Strictly correlated electrons in As 1s¹ (2s,2p)⁸ (3s,3p)⁸ 3d¹⁰ (4s,4p)⁶

In the continuum and atomic units, As is given a spherical model density ρ by Slater's rules, with ζ rounded to two decimals. Each shell's radial distribution is ∝ r²ⁿ exp(−2ζr): 1s¹ has n = 1, ζ = 33; (2s,2p)⁸ has n = 2, ζ = (33 − 7·0.35 − 0.85)/2 → 14.85; (3s,3p)⁸ has n = 3, ζ = (33 − 7·0.35 − 8·0.85 − 1)/3 → 7.58; 3d¹⁰ has n = 3, ζ = (33 − 9·0.35 − 17)/3 → 4.28; (4s,4p)⁶ has n = 3.7, ζ = (33 − 5·0.35 − 18·0.85 − 9)/3.7 → 1.88. Pairs at distance d repel with w = 1/d. V is the least mean repulsion of any plan, a joint distribution of the 33 positions with density ρ.

Bounds on V are rounded outwards (lower ones down, upper ones up), and percentages come from the printed numbers unless stated otherwise. Each ⟨1/r⟩_k is rounded up.

Per electron, the shells have
shell | ⟨1/r⟩ | ⟨r⟩ | ⟨r²⟩ | mean 1/d with itself and later shells
1s | 33.0 | 0.0455 | 0.00275 | 20.62, 7.261, 2.526, 1.427, 0.5081
2sp | 7.42 | 0.168 | 0.0340 | 5.395, 2.479, 1.424, 0.5081
3sp | 2.53 | 0.462 | 0.244 | 1.957, 1.336, 0.5077
3d | 1.43 | 0.818 | 0.764 | 1.105, 0.5029
4sp | 0.508 | 2.23 | 5.59 | 0.4045
The Hartree energy is U = ½∬ρρ/d ≈ 0.5·20.62 + 8·7.261 + 8·2.526 + 10·1.427 + 6·0.5081 + 32·5.395 + 64·2.479 + 80·1.424 + 48·0.5081 + 32·1.957 + 80·1.336 + 48·0.5077 + 50·1.105 + 60·0.5029 + 18·0.4045 ≈ 862.1. The unrounded terms give 862.0705, which is used below.

A first bound uses only ∫r²ρ ≈ 1·0.00275 + 8·0.0340 + 8·0.244 + 10·0.764 + 6·(525/94) ≈ 43.4. As Σ_{i<j} d² = 33Σ|r_i|² − |Σr_i|², the mean d² of the 528 pairs is at most (1/16)·43.4 ≈ 2.71, and since w is falling and convex in d², V is at least 528 times w at that d²: V ≥ 320.

A simple plan puts electron k in the k-th concentric shell of unit charge, in a random direction. By Newton's theorem it sees the inner ones as central charges, so V ≤ Σ(k − 1)⟨1/r⟩_k ≤ 1·13.5 + 2·9.85 + 3·8.08 + 4·6.92 + 5·6.04 + 6·5.31 + 7·4.67 + 8·4.10 + 9·3.60 + 10·3.18 + 11·2.84 + 12·2.57 + 13·2.35 + 14·2.16 + 15·2.00 + 16·1.86 + 17·1.73 + 18·1.61 + 19·1.50 + 20·1.40 + 21·1.30 + 22·1.21 + 23·1.11 + 24·1.02 + 25·0.912 + 26·0.806 + 27·0.692 + 28·0.587 + 29·0.502 + 30·0.434 + 31·0.371 + 32·0.291 ≤ 806.

Upper bounds. The mean number N(r) within r is 1, 2, … at r = 0.0586, 0.0899, 0.114, 0.135, 0.155, 0.177, 0.201, 0.229, 0.261, 0.296, 0.334, 0.372, 0.409, 0.445, 0.482, 0.520, 0.559, 0.600, 0.644, 0.691, 0.743, 0.801, 0.867, 0.945, 1.04, 1.16, 1.33, 1.57, 1.85, 2.15, 2.49, 2.96. Cut ρ into 3300 thin shells of equal weight, deal them into 100 equally likely configurations, optimize each one's angles and rotate it at random. Placing electrons at N(r) = t, 1 + t, 2 + t, … for 0 < t < 1 gives V ≤ 738.66, the zigzag t, 2 − t, 2 + t, 4 − t, 4 + t, … gives 737.67, and annealing the deal gives 737.40 (37 s).

Lower bounds. Suppose w ≥ g = u(r) + u(r′) + Σ_{l≤L} K_l(r, r′) P_l(cos θ) at all radii and mutual angles θ, where each kernel K_l is positive semidefinite. Summed over all pairs and self-pairs, its term is a sum of squared multipole moments, which average at least those of ρ (zero for l > 0). So V ≥ 32∫ρu + ½∬ρρK₀ − ½Σ∫ρK_l(r, r). A semidefinite program finds g in 22 radial splines, and interval arithmetic checks it everywhere, lowering it slightly where needed. Gaps to the best plan are relative to U − V ≈ 125:
L | unknowns | V ≥ | gap | time | g at r = r′ = 0.54
0 | 253 | 565.16 | 138% | 8 s | 0.93
1 | 506 | 702.69 | 28% | 18 s | 1.31 + 0.57 cos θ
2 | 759 | 726.57 | 8.7% | 20 s | 1.43 + 0.77 cos θ + 0.26 P₂
3 | 1012 | 735.11 | 1.8% | 22 s | 1.51 + 0.91 cos θ + 0.44 P₂ + 0.16 P₃
4 | 1265 | 736.50 | 0.72% | 28 s | 1.54 + 0.98 cos θ + 0.52 P₂ + 0.22 P₃ + 0.06 P₄
6 | 1771 | 736.67 | 0.58% | 39 s | 1.56 + 1.01 cos θ + 0.57 P₂ + 0.27 P₃ + 0.09 P₄ + 0.02 P₅
8 | 2277 | 736.72 | 0.54% | 64 s | 1.56 + 1.01 cos θ + 0.57 P₂ + 0.27 P₃ + 0.09 P₄ + 0.02 P₅
Terms of g under 0.005 in size are left out.

So 736.72 ≤ V ≤ 737.40, and rounding outwards, −125.36 ≤ V − U ≤ −124.67. What follows is uncertified. In the best plan, multipole fluctuations account for 2% of the unrounded gap (l = 0), 3% (l = 1), 4% (l = 2), 5% (l = 3), 3% (l = 4), 3% (l = 5), 3% (l = 6) and 3% (l = 7). The rest is any other l, w − g on the plan's pairs, and discretization. The point-charge-plus-continuum model of V − U, −1.451∫ρ^(4/3) + 0.005317∫|∇ρ|²/ρ^(4/3) ≈ −129.37 + 4.53 = −124.84, lies inside that bracket.

The bound's derivative approximates the Kantorovich potential v = δV/δρ; a trap −v would balance the repulsion. The last three columns are averages over the best plan, for an electron at r and for the count within r:
r | N(r) | ρ | v − v(3.8) | r² × outward force | distance to nearest neighbour | count's variance
0.023 | 0.20 | 2671 | 91.0 | 0.04 | 0.11 | 0.2
0.042 | 0.60 | 1026 | 88.9 | 0.23 | 0.10 | 0.2
0.14 | 4.26 | 197 | 72.2 | 3.26 | 0.14 | 0.5
0.22 | 7.70 | 58 | 60.5 | 6.18 | 0.19 | 0.5
0.34 | 11.16 | 18 | 48.0 | 9.80 | 0.28 | 0.6
0.47 | 14.67 | 9.8 | 38.8 | 13.23 | 0.36 | 0.6
0.61 | 18.24 | 5.0 | 31.6 | 16.32 | 0.45 | 1.0
0.79 | 21.82 | 2.1 | 24.9 | 19.47 | 0.56 | 1.3
1.1 | 25.52 | 0.53 | 17.3 | 23.23 | 0.74 | 0.9
1.8 | 28.82 | 0.086 | 8.47 | 27.18 | 1.3 | 0.6
3.3 | 32.44 | 0.0073 | 1.23 | 30.22 | 2.5 | 0.4
3.8 | 32.78 | 0.0024 | 0 | 30.88 | 3.0 | 0.2

How closely the rounded series for g follow w at r = r′ = 0.54 (rounded and not yet lowered, they can slightly exceed it):
θ | w | L = 1 | L = 2 | L = 4 | L = 8
15° | 7.09 | 1.86 | 2.41 | 3.17 | 3.34
30° | 3.58 | 1.80 | 2.26 | 2.79 | 2.88
45° | 2.42 | 1.71 | 2.04 | 2.30 | 2.32
60° | 1.85 | 1.60 | 1.78 | 1.85 | 1.85
75° | 1.52 | 1.46 | 1.53 | 1.52 | 1.52
90° | 1.31 | 1.31 | 1.30 | 1.30 | 1.31
105° | 1.17 | 1.16 | 1.13 | 1.16 | 1.17
120° | 1.07 | 1.03 | 1.01 | 1.06 | 1.07
150° | 0.96 | 0.82 | 0.93 | 0.95 | 0.96
180° | 0.93 | 0.74 | 0.92 | 0.92 | 0.92

Each program's dual is a relaxed pair distribution. In any plan 33 + 2⟨Σ_{i<j} P_l(cos θ)⟩ is a mean square, but these distributions need to keep it nonnegative only for l ≤ L:
l | L = 1 | L = 2 | L = 4 | L = 8 | plan
1 | 0.2 | 0.2 | 0.3 | 0.3 | 0.3
2 | −477 | 1.5 | 1.2 | 1.0 | 1.3
3 | 78 | −472 | 2.4 | 2.0 | 2.7
4 | 401 | 349 | 13 | 13 | 13
5 | −22 | 7 | −89 | 31 | 25
6 | −251 | 338 | 193 | 129 | 125